Proving the ground-state spin of a seven-site cluster with eight bonds as the repulsion varies

The seven sites have one orbital each, and the eight bonds are 1–2–…–7, 2–5 and 3–7. The Hamiltonian is H = −Σ tᵢⱼhᵢⱼ + U Σ nᵢ↑nᵢ↓, where hᵢⱼ = Σσ (c†ᵢσ cⱼσ + h.c.) hops along a bond. The hopping tᵢⱼ is 0.5 on 3–7 and 5–6, and 1 on the other bonds.

E(S) is the finite model's lowest energy with six electrons and total spin S. Which spin is lowest at each point of 3 ≤ U ≤ 16?

Lower bounds are rounded down, intervals where the spin is proved are rounded inwards, and those that contain a crossing outwards. Percentages come from the printed intervals.

The one-electron levels are −2.227, −1, −0.616, −0.207, 0.672, 1.207 and 2.170, so six free electrons close a shell below a gap of 0.409. Values on a grid prove nothing in between, but each E is a minimum of functions linear in U, and so is concave. It therefore lies above the chord through any two lower bounds, between their points, and below the straight line ⟨H(U)⟩ of any one trial state, whose slope is that state's number of doubly occupied sites. The lower bounds below come from verified Cholesky factorizations (the numbers of multiplets are 490 for S = 0 and 588 for S = 1; 1.2 s in all), and the lines from the lowest state at each point, rounded upwards.

U | E(0) ≥ | line above E(0) | E(1) ≥ | line above E(1) | other spins ≥
3 | −4.8724 | −6.6062 + 0.578U | −4.8192 | −6.4253 + 0.5355U | −3.9074
4 | −4.3739 | −6.0845 + 0.4277U | −4.3538 | −5.9612 + 0.4019U | −3.5684
5 | −4.0021 | −5.613 + 0.3223U | −4.0034 | −5.5252 + 0.3044U | −3.3182
6 | −3.7349 | −5.1465 + 0.2353U | −3.7359 | −5.1419 + 0.2344U | −3.1331
7 | −3.5250 | −4.8344 + 0.1871U | −3.5282 | −4.8145 + 0.1838U | −2.9943
8 | −3.3567 | −4.5671 + 0.1514U | −3.3639 | −4.5377 + 0.1468U | −2.8883
9 | −3.2194 | −4.3384 + 0.1244U | −3.2316 | −4.3035 + 0.1192U | −2.8057
10 | −3.1059 | −4.1422 + 0.1037U | −3.1235 | −4.1046 + 0.0982U | −2.7401
12 | −2.9298 | −3.8263 + 0.0748U | −2.9586 | −3.7876 + 0.0691U | −2.6436
16 | −2.7014 | −3.3979 + 0.0436U | −2.7520 | −3.365 + 0.0384U | −2.5277

The lines above E(1) from U = 12 and 16 meet at U ≈ 13.765, at a height of −2.8364. The nearest rival chord, under E(0), is at −2.8290 there and clears both ends too, so S = 1 on that whole interval. Between U = 4 and 3, the chord under E(1) minus the line −6.0845 + 0.4277U above E(0) goes from 0.0199 to −0.0178, which gives S = 0 from 4 down to 3.48. Between U = 8 and 7, the chord under E(0) minus the line −4.5377 + 0.1468U above E(1) goes from 0.0066 to −0.0149, which gives S = 1 from 8 down to 7.70. The points were chosen one at a time, each near the middle of a long stretch that was still open. Using every interval's chords and the lines from its two ends, they decide this much:

point added | proved | share of the range left open
3 and 16 | S = 0 on (3, 3.12); S = 1 on (15.62, 16) | 96%
8 | S = 0 on (3, 3.18); S = 1 on (7.96, 8.1) and (14.87, 16) | 89%
12 | S = 0 on (3, 3.18); S = 1 on (7.96, 8.16) and (11.24, 16) | 60%
6 | S = 0 on (3, 3.24); S = 1 on (6, 6.01), (7.85, 8.16) and (11.24, 16) | 59%
10 | S = 0 on (3, 3.24); S = 1 on (6, 6.01), (7.85, 8.3) and (9.39, 16) | 44%
4 | S = 0 on (3, 3.47) and (3.48, 4.16); S = 1 on (6, 6.01), (7.85, 8.3) and (9.39, 16) | 37%
7 | S = 0 on (3, 3.47) and (3.48, 4.16); S = 1 on (6, 6.02), (6.89, 7.18), (7.7, 8.3) and (9.39, 16) | 33%
5 | S = 0 on (3, 3.47) and (3.48, 4.25); S = 1 on (4.99, 5.02), (5.99, 6.02), (6.89, 7.18), (7.7, 8.3) and (9.39, 16) | 32%
9 | S = 0 on (3, 3.47) and (3.48, 4.25); S = 1 on (4.99, 5.02), (5.99, 6.02), (6.89, 7.18) and (7.7, 16) | 24%

The singlet and the triplet cross somewhere in 4.25 ≤ U ≤ 4.99. At U = 5 their lines' slopes are 0.3223 and 0.3044, so raising U favours the triplet.